Young-diagram inequalities for the SU(5) chain with pendant triangles

For each n ∈ ℤ, the sites aₙ, bₙ and cₙ have five states (colours), P swaps two sites, and

H = Σₙ [P(aₙ, aₙ₊₁) + P(aₙ, bₙ) + P(aₙ, cₙ) + 2 P(bₙ, cₙ)].

Bound the ground-state energy per cell, e, in exact rationals.

Bounds and percentage ranges are rounded outwards (lower ends down, upper ends up), but values after ≈ are rounded to the nearest. The gap and percentages come from the printed bounds.

Averaged over n, let x = ⟨P(aₙ, aₙ₊₁)⟩, y = ⟨P(aₙ, bₙ) + P(aₙ, cₙ)⟩/2 and z = ⟨P(bₙ, cₙ)⟩, so that e = x + 2y + 2z. A block here is two groups of sites, with one coupling inside each and one between them. The sum P(A) of all swaps in a group equals Σ(column − row) over the boxes of its Young diagram, which has at most five rows and is written by row lengths. The swaps across are P(A; B) = P(A ∪ B) − P(A) − P(B), and α⊗β → γ gives the diagrams of A, B and A ∪ B. A block's lowest level, averaged over its images under the lattice's symmetries, is a linear inequality on the means, and a linear program combines these.

Single bonds give x ≥ −1, y ≥ −1 and z ≥ −1, so e ≥ −1 − 2 − 2 = −5. Such blocks of three, four, five or six gain nothing in x, y and z alone.

Bring in the uncoupled p = ⟨P(aₙ, bₙ₊₁) + P(aₙ, cₙ₊₁) + P(bₙ, aₙ₊₁) + P(cₙ, aₙ₊₁)⟩/4, which must cancel in the end:
- 3P(b₁, c₁, a₂; a₁) − P(b₁, c₁, a₂) is least for [111]⊗[1] → [1111], at 3(−6 + 3) − (−3) = −6, tied with [21]⊗[1] → [211] and [3]⊗[1] → [31], so 3x + 6y − z − 2p ≥ −6.
- P(b₁, c₁, b₂, c₂; a₁, a₂) − P(a₁, a₂) is least for [1111]⊗[2] → [21111], at (−9 + 6 − 1) − 1 = −5, tied with [211]⊗[11] → [21111], [211]⊗[2] → [2211] and [22]⊗[2] → [222], so −x + 4y + 4p ≥ −5.
- P(a₁, b₁, b₂, c₂, a₃; a₂) is least for [2111]⊗[1] → [21111], at −9 + 5 = −4, so 2x + 2y + p ≥ −4.
Then e = (7/31)(3x + 6y − z − 2p) + (2/31)(−x + 4y + 4p) + (6/31)(2x + 2y + p) + (69/31)z ≥ −42/31 − 10/31 − 24/31 − 69/31 = −145/31 ≈ −4.6774. An optimal point is x = −25/31, y = −29/31, z = −1, p = −16/31.

All two-group blocks of up to six among seven consecutive sites (ordered a₁, b₁, c₁, a₂, …), with 10 unknowns, give e ≥ −121/26 ≈ −4.6538 from 6 inequalities, a separate certificate that is not printed. The uncoupled p was picked with hindsight, by trying subsets of the means in this program's certificate.

From above, take products of antisymmetrized blocks. A swap is −1 inside one, and between blocks its mean is the chance of equal colours. Periods of 1, 2, 3 and 4 cells were searched.
- Single sites, repeated every two cells: give colour 1 to a₁, b₂, colour 2 to b₁, a₂ and colour 3 to c₁, c₂. Then x = 0, y = 0 and z = 0, so e ≤ 0.
- Pairs, repeated every four cells: antisymmetrize a₁a₂ in colours {1, 2}, b₁c₁ in colours {3, 4}, b₂c₂ in colours {3, 4}, a₃a₄ in colours {3, 4}, b₃c₃ in colours {1, 2} and b₄c₄ in colours {1, 2}. Then x = (−2×1 + 2×0)/4 = −1/2, y = 0 and z = −1, so e ≤ −5/2 = −2.5.
- Up to five sites, repeated every two cells: antisymmetrize a₁b₁c₁ in colours {1, 2, 3} and a₂b₂c₂ in colours {1, 4, 5}. Then x = 1/9, y = −1 and z = −1, so e ≤ −35/9 ≈ −3.8889.

Numerically, weighted clusters of 7 sites certify e ≥ −4.523 (0.2 s for the best cluster tried), and a matrix-product state of bond dimension 32 certifies e ≤ −4.235 (9 s). The gap between the rational bounds −121/26 (from all two-group blocks) and −35/9 is 0.765, about 15% of the best upper bound's depth below the infinite-temperature energy of 1. By the numerical bounds, the rational lower bound's own error is 17 to 55% of that gap.

The matrix-product state has x = −0.359, y = −0.940, z = −0.998 and p = −0.112 (uncertified).